Lehmann's bounds on two ¹Σ⁺ levels of two electrons on three charges 5/4 (line with spacings R and 2R, R = 1.25 bohr)

Two electrons move in the continuum around fixed point charges: X(1), X(2) and X(3) lie on a line in that order, with spacings R and 2R, where R = 1.25. In atomic units Ĥ = h₁ + h₂ + 1/r₁₂, with h = −∇²/2 − (5/4)/r_X(1) − (5/4)/r_X(2) − (5/4)/r_X(3). Energies omit the Coulomb energy among the centres, (25/16)/1.25 + (25/16)/2.5 + (25/16)/3.75 ≈ 2.292. The point group is C∞v, of whose rotations about the z axis only multiples of 45° are used to sort the states. In the sector ¹Σ⁺ (totally symmetric), the levels are E₀ ≤ E₁ ≤ …, with each multiplet counted once. Enclose the lowest few together.

Energy bounds are rounded outwards (lower ones and ρ down, upper ones up), and certified gaps are rounded up. The height above E₀ and its percentage come from the printed bounds.

The states of h below −0.314 are counted by the eigenvalues above 1 of its Birman–Schwinger kernel. Expanding that in 1518 Sturmians, with a bound on the rest, shows that eigenvalue number 32 is at most 0.975, so there are only 31: 11×σ + 6×π + 3×δ + φ. Gaussian orbitals |i⟩ approximate those, and 5×σ + 3×π + δ more allow for correlation. Bounds on their residuals prove h ≥ Σ eᵢ|i⟩⟨i| − 0.314(1 − P), where P projects on all 44. These are the main ones used below, with their radius about the centre of charge, their mean inverse distance from each kind of centre (which shows where they sit) and their e:

orbital | √⟨r²⟩ | ⟨1/r_X(1)⟩ | ⟨1/r_X(2)⟩ | ⟨1/r_X(3)⟩ | e
1σ | 1.42 | 1.11 | 1.29 | 0.35 | −2.3406
2σ | 2.13 | 0.50 | 0.52 | 1.06 | −1.6601
3σ | 2.24 | 0.81 | 0.80 | 0.62 | −1.2887
4σ | 3.2 | 0.43 | 0.45 | 0.34 | −0.8843
5σ | 4.2 | 0.28 | 0.30 | 0.37 | −0.6994

Without repulsion a configuration has its bare energy, the sum of its e. A state with an electron outside P is only known to lie above −2.3406 − 0.314 = −2.6546, a ceiling on every bound from these orbitals. Bazley's projection restores part of the repulsion: by Cauchy–Schwarz, 1/r₁₂ is at least the operator that is (Q r₁₂ Q)⁻¹ on a set Q of configurations and 0 elsewhere, so that replacement lowers every level.

Alone in Q, a configuration is lifted by 1/⟨r₁₂⟩, which is less than its true ⟨1/r₁₂⟩, while the others stay at their bare energies. The lowest few are:

sector | configuration | bare | ⟨r₁₂⟩ | bare + 1/⟨r₁₂⟩ | ⟨1/r₁₂⟩
¹Σ⁺ | (1σ)² | −2.3406 − 2.3406 = −4.6812 | 1.449 | −3.99 | 0.917
¹Σ⁺ | 1σ 2σ | −2.3406 − 1.6601 = −4.0007 | 2.554 | −3.61 | 0.530
¹Σ⁺ | 1σ 3σ | −2.3406 − 1.2887 = −3.6293 | 2.101 | −3.15 | 0.755
¹Σ⁺ | (2σ)² | −1.6601 − 1.6601 = −3.3202 | 2.208 | −2.87 | 0.666
¹Σ⁺ | 1σ 4σ | −2.3406 − 0.8843 = −3.2249 | 3.082 | −2.90 | 0.439
¹Σ⁺ | 1σ 5σ | −2.3406 − 0.6994 = −3.0400 | 4.395 | −2.81 | 0.293
¹Σ⁺ | 2σ 3σ | −1.6601 − 1.2887 = −2.9488 | 2.267 | −2.51 | 0.656

That projection supplies a ρ ≤ Eₙ. Take the lowest n Ritz functions ψ of K correlated Gaussians, with upper bounds λ and residuals r = (Ĥ − λ)ψ. If their matrix of (Ĥ − x)(Ĥ − ρ) has k negative eigenvalues, then at least k levels lie between x and ρ, so Eₙ₋ₖ > x. That is Lehmann's bound. Even with half its kinetic energy, h is certified to stay above −3.4. So with T the electrons' kinetic energy and any s > 0, Ĥ + c ≥ (T + s)/2 for c = 6.8 + s/2. Dividing the product by Ĥ + c gives a weighted bound, in which (ρ + c)μ takes the place of ‖r‖² when x is near λ, for a certified μ ≥ 2⟨r|(T + s)⁻¹|r⟩. For comparison, "one by one" estimates the gap from applying that to single functions from the top down, each taking as its ρ the better of the result for the level above and Bazley's bound on it.

¹Σ⁺ has 16·17/2 (σ⊗σ) + 9·10/2 (π⊗π) + 4·5/2 (δ⊗δ) + 1·2/2 (φ⊗φ) = 192 configurations. With Q made from the lowest orbitals:

orbitals | size of Q | E₀ ≥ | E₁ ≥ | E₂ ≥
1 | 1 | −4.0007 | −3.9909 | −3.6293
2 | 3 | −3.9876 | −3.6293 | −3.5890
3 | 6 | −3.9741 | −3.5886 | −3.2249
5 | 7 | −3.9695 | −3.5886 | −3.2249
8 | 13 | −3.9582 | −3.5841 | −3.0488
12 | 25 | −3.9548 | −3.5782 | −3.0388
18 | 47 | −3.9507 | −3.5768 | −3.0340
31 | 94 | −3.9482 | −3.5745 | −3.0293
37 | 134 | −3.9312 | −3.5632 | −3.0202
44 | 192 | −3.9130 | −3.5591 | −2.9926

Take n = 2, ρ = −2.993, s = 2 and c = 7.8. In brackets is each Ritz value's gap to its weighted lower bound, with both rounded outwards:

K | λ₀ | λ₁ | seconds
8 | −3.826 (0.581) | −3.493 (0.662) | 0.2
16 | −3.869 (0.138) | −3.527 (0.283) | 0.4
32 | −3.879 (0.032) | −3.541 (0.074) | 0.9
64 | −3.8817 (0.0063) | −3.544 (0.013) | 2.3
128 | −3.88215 (0.00065) | −3.5451 (0.0014) | 7.2
256 | −3.882193 (0.000058) | −3.54524 (0.00013) | 27

At K = 256, the certified gaps compare with the estimates from the matrix's diagonal alone:

level | ‖r‖²/(ρ − λ) | unweighted gap | μ(ρ + c)/(ρ − λ) | weighted gap | one by one
E₀ | 0.0504/0.889193 ≈ 0.057 | 0.057 | 1.04×10⁻⁵·4.807/0.889193 ≈ 5.6×10⁻⁵ | 0.000058 | 0.00013
E₁ | 0.0624/0.55224 ≈ 0.11 | 0.12 | 1.44×10⁻⁵·4.807/0.55224 ≈ 0.00013 | 0.00013 | 0.00013

level | leading configurations (uncertified) | best enclosure | height above E₀
E₀ | (1σ)² 88%, 1σ 2σ 7% | [−3.882251, −3.882193] | —
E₁ | 1σ 2σ 81%, (1σ)² 7% | [−3.54537, −3.54524] | [0.336823, 0.337011] (±0.028%)